Bottom of the lowest band, from local energies, in a rectangular lattice with plane group p2mg

A particle in the infinite continuum has H = −∇² + V, where

V = −0.3 C₁ − 0.4 C₂
C₁ = sin x sin y
C₂ = sin x sin 2y

The coordinates are the phases bᵢ·r of the cell's reciprocal basis, so ∇² = ∂x² + 0.5∂y², with energies in units of ħ²b₁²/2m. Reciprocal vectors G = (h, j) have integer entries, and |G|² = h² + 0.5j². Bound the least energy E₀, which is measured from V's mean.

Bounds are rounded outwards (lower ones down, upper ones up). Percentages come from the printed numbers.

Term by term V ≥ −(0.3×1 + 0.4×1) = −0.7, and subdividing the cell proves V ≥ v = −0.625. To improve on E₀ ≥ −0.625, write H = (∇ + ∇S)†·(∇ + ∇S) + ε, with S real and periodic. Here ε = V + ∇²S − |∇S|² is the local energy of exp(−S). The first term is nonnegative and annihilates exp(−S), so min ε ≤ E₀ ≤ max ε (Barta).

Build S from C₁ and C₂. Each symmetrized wave C below has −∇²C = tC, so its coefficient in ∇Cᵢ·∇Cⱼ is that in CᵢCⱼ times (tᵢ + tⱼ − t)/2.

wave | t | size at most
C₁ | 1.5 | 1
C₂ | 3 | 1
C₃ = cos y | 0.5 | 1
C₄ = cos 2y | 2 | 1
C₅ = cos 2x | 4 | 1
C₆ = cos 2x cos y | 4.5 | 1
C₇ = cos 3y | 4.5 | 1
C₈ = cos 2x cos 2y | 6 | 1
C₉ = cos 4y | 8 | 1
C₁₀ = cos 2x cos 3y | 8.5 | 1
C₁₁ = cos 2x cos 4y | 12 | 1

C₁² = 1/4 − (1/4) C₄ − (1/4) C₅ + (1/4) C₈, so |∇C₁|² = 3/8 − (1/8) C₄ + (1/8) C₅ − (3/8) C₈
C₁C₂ = (1/4) C₃ − (1/4) C₆ − (1/4) C₇ + (1/4) C₁₀, so ∇C₁·∇C₂ = (1/2) C₃ − (1/2) C₁₀
C₂² = 1/4 − (1/4) C₅ − (1/4) C₉ + (1/4) C₁₁, so |∇C₂|² = 3/4 − (1/4) C₅ + (1/4) C₉ − (3/4) C₁₁

For S = s₁C₁ + s₂C₂, ε has mean −0.375 s₁² − 0.75 s₂², and its terms include C₁ times −0.3 − 1.5 s₁ and C₂ times −0.4 − 3 s₂.

The coefficients −0.2 and −2/15 would make ∇²S cancel V. Tuned for a term-by-term estimate, S = −0.2 C₁ − 0.13 C₂ gives
ε = −0.027675 − 0.01 C₂ − 0.026 C₃ + 0.005 C₄ − 0.000775 C₅ + 0.015 C₈ − 0.004225 C₉ + 0.026 C₁₀ + 0.012675 C₁₁.
The waves add up to at most 0.09968 in size, so E₀ ≥ −0.1274.

Tuned for the true minimum, S = −0.16 C₁ − 0.13 C₂ gives
ε = −0.022275 − 0.06 C₁ − 0.01 C₂ − 0.0208 C₃ + 0.0032 C₄ + 0.001025 C₅ + 0.0096 C₈ − 0.004225 C₉ + 0.0208 C₁₀ + 0.012675 C₁₁.
At (π/2, π/2), ε ≈ −0.0938, and subdivision proves −0.0947 ≤ ε ≤ 0.060 everywhere.

Since min ε is concave in S, it can be maximized numerically, and then proved by subdivision. The listed waves join S in order of their terms' sizes in the last ε above. The shortfall is measured from the upper end of −0.02914748 ≤ E₀ ≤ −0.02914747, which Ritz's method and a Schur complement give in 476 fully symmetric functions (the ground state is positive, so it has that symmetry).

waves in S | rounded coefficients of C₁, C₂ | E₀ ≥ | relative shortfall | time
C₁ and C₂ | −0.16, −0.13 | −0.0947 | 225% | 21 ms
+ C₃, C₁₀ | −0.19, −0.13 | −0.0525 | 80% | 38 ms
+ C₈, C₉, C₁₁ | −0.21, −0.13 | −0.0370 | 27% | 49 ms
+ C₄, C₅, C₆, C₇ | −0.20, −0.13 | −0.0342 | 17% | 79 ms
+ 11 more from the previous row's ε | −0.20, −0.13 | −0.02944 | 1.0% | 0.2 s
+ 22 more from the previous row's ε | −0.20, −0.13 | −0.0291512 | 0.013% | 0.5 s

Add one wave to C₁ and C₂ and optimize again, for six of the nine others. C₃ with a rounded coefficient of −0.090 gives E₀ ≥ −0.0632 (removing 48% of the shortfall), C₄ with −0.0069 gives −0.0834 (17%), C₈ with 0.0049 gives −0.0727 (34%), C₉ with −0.0015 gives −0.0842 (16%), C₁₀ with 0.0060 gives −0.0566 (58%) and C₁₁ with 0.0021 gives −0.0742 (31%).

Second-order perturbation theory gives −0.3²×(1/4)/1.5 − 0.4²×(1/4)/3 ≈ −0.02833, which is provably too high, by about 2.8% of |E₀|.